Spectral gap of a quantum graph with 14 vertices and 15 wires

The wires are AB, BF, CM, DF, EG, EH, EJ, HI, HJ of length 1; BC, CD, DE, FN, IK, IL of length 3. The Hamiltonian is −d²/dx², with ψ continuous and outgoing slopes that add up to zero at each vertex, so λ₁ = 0. Bound the gap λ₂. How far does it fall when a wire is cut at its midpoint?

Bounds are rounded outwards (lower ones down, upper ones up). Percentages and ratios come from the printed bounds.

Cutting AB, CM, DE, EG, FN, HI, IK or IL disconnects the graph, so rearrangement compares it only with an interval of the same length 27 (Nicaise): λ₂ ≥ π²/729 ≥ 0.0135.

From above, take ψ linear on each wire, with A = −8, B = −8, C = −8, D = −5, E = 5, F = −7, G = 5, H = 7, I = 9, J = 6, K = 11, L = 11, M = −8, N = −8.

wire | ℓ | ∫ψ′² | ∫ψ | ∫ψ²
AB | 1 | 0 | −8 | 64
BC | 3 | 0 | −24 | 192
BF | 1 | 1 | −15/2 | 169/3
CD | 3 | 3 | −39/2 | 129
CM | 1 | 0 | −8 | 64
DE | 3 | 100/3 | 0 | 25
DF | 1 | 4 | −6 | 109/3
EG | 1 | 0 | 5 | 25
EH | 1 | 4 | 6 | 109/3
EJ | 1 | 1 | 11/2 | 91/3
FN | 3 | 1/3 | −45/2 | 169
HI | 1 | 4 | 8 | 193/3
HJ | 1 | 1 | 13/2 | 127/3
IK | 3 | 4/3 | 30 | 301
IL | 3 | 4/3 | 30 | 301
all | 27 | 163/3 | −9/2 | 1536

With its mean removed, λ₂ ≤ (163/3)/(1536 − (−9/2)²/27) = 652/18423 ≤ 0.03540.

On all such functions, ∫ψ′² − 0.033∫ψ² has the diagonal (0.989, 2.278, 1.590, 1.590, 3.267, 2.278, 0.989, 2.967, 1.590, 1.978, 0.3003, 0.3003, 0.989, 0.3003) and the off-diagonals −1.0055 for ℓ = 1 and −0.3498 for ℓ = 3. Of its pivots 0.989, 1.26, 1.49, 1.51, 3.19, 0.640, 0.662, 2.48, 1.18, 0.279, 0.081, −0.510, 0.163, 0.047, one is negative, so these functions' gap exceeds 0.033. The rest of a general ψ vanishes at the vertices, adds its energy without a cross term, and costs at least π²/9. By Cauchy–Schwarz, 1/λ₂ ≤ 1/0.033 + 9/π², so λ₂ ≥ 0.03203. Dividing the wires into equal elements, the same two arguments give:

length | nodes | lower | upper | width/upper | time
1 | 26 | 0.03447 | 0.03460 | 0.38% | 2 ms
1/2 | 53 | 0.034491 | 0.034522 | 0.090% | 3 ms
1/4 | 107 | 0.0344950 | 0.0345027 | 0.022% | 10 ms
1/8 | 215 | 0.0344960 | 0.0344980 | 0.0058% | 40 ms

On a wire of length ℓ, a solution of energy k² is fixed by its end values, which allows an exact count. The number of levels below k² is Σ⌊kℓ/π⌋ plus the number of negative Gaussian pivots of the vertex matrix with diagonal Σ cot kℓ and off-diagonals −1/sin kℓ.

Here every kℓ is below π, so only the pivots count.

k | pivots, A to N | count
0.18573 | 5.32, 6.74, 8.00, 8.09, 17.1, 3.38, 3.56, 13.3, 6.33, 1.43, 0.373, −3.71, 0.774, 0.00011 | 1
0.18574 | 5.32, 6.74, 8.00, 8.08, 17.1, 3.38, 3.56, 13.3, 6.33, 1.43, 0.372, −3.71, 0.774, −0.00039 | 2

The count alone gives 0.0344956 ≤ λ₂ ≤ 0.0344994, and its lower bound is 2.6 times the first one. The elements' best lower and upper bounds are sharper, so in all 0.0344960 ≤ λ₂ ≤ 0.0344980.

A cut only removes a constraint, so it cannot raise λ₂. The same count is repeated for each wire that lies on a loop.

cut | trial ψ at its vertices | new λ₂ ≥ | new λ₂ ≤ | change of midpoint
CD | −8, −5 | 0.029041 | 0.029043 | −16%
DF | −5, −7 | 0.020495 | 0.020496 | −41%
EH | 5, 7 | 0.028729 | 0.028730 | −17%
BF | −8, −7 | 0.029393 | 0.029394 | −15%
EJ | 5, 6 | 0.032521 | 0.032522 | −5.7%
HJ | 7, 6 | 0.033210 | 0.033211 | −3.7%
BC | −8, −8 | 0.034464 | 0.034465 | −0.09%

Among these, the largest fall is 41%, for DF.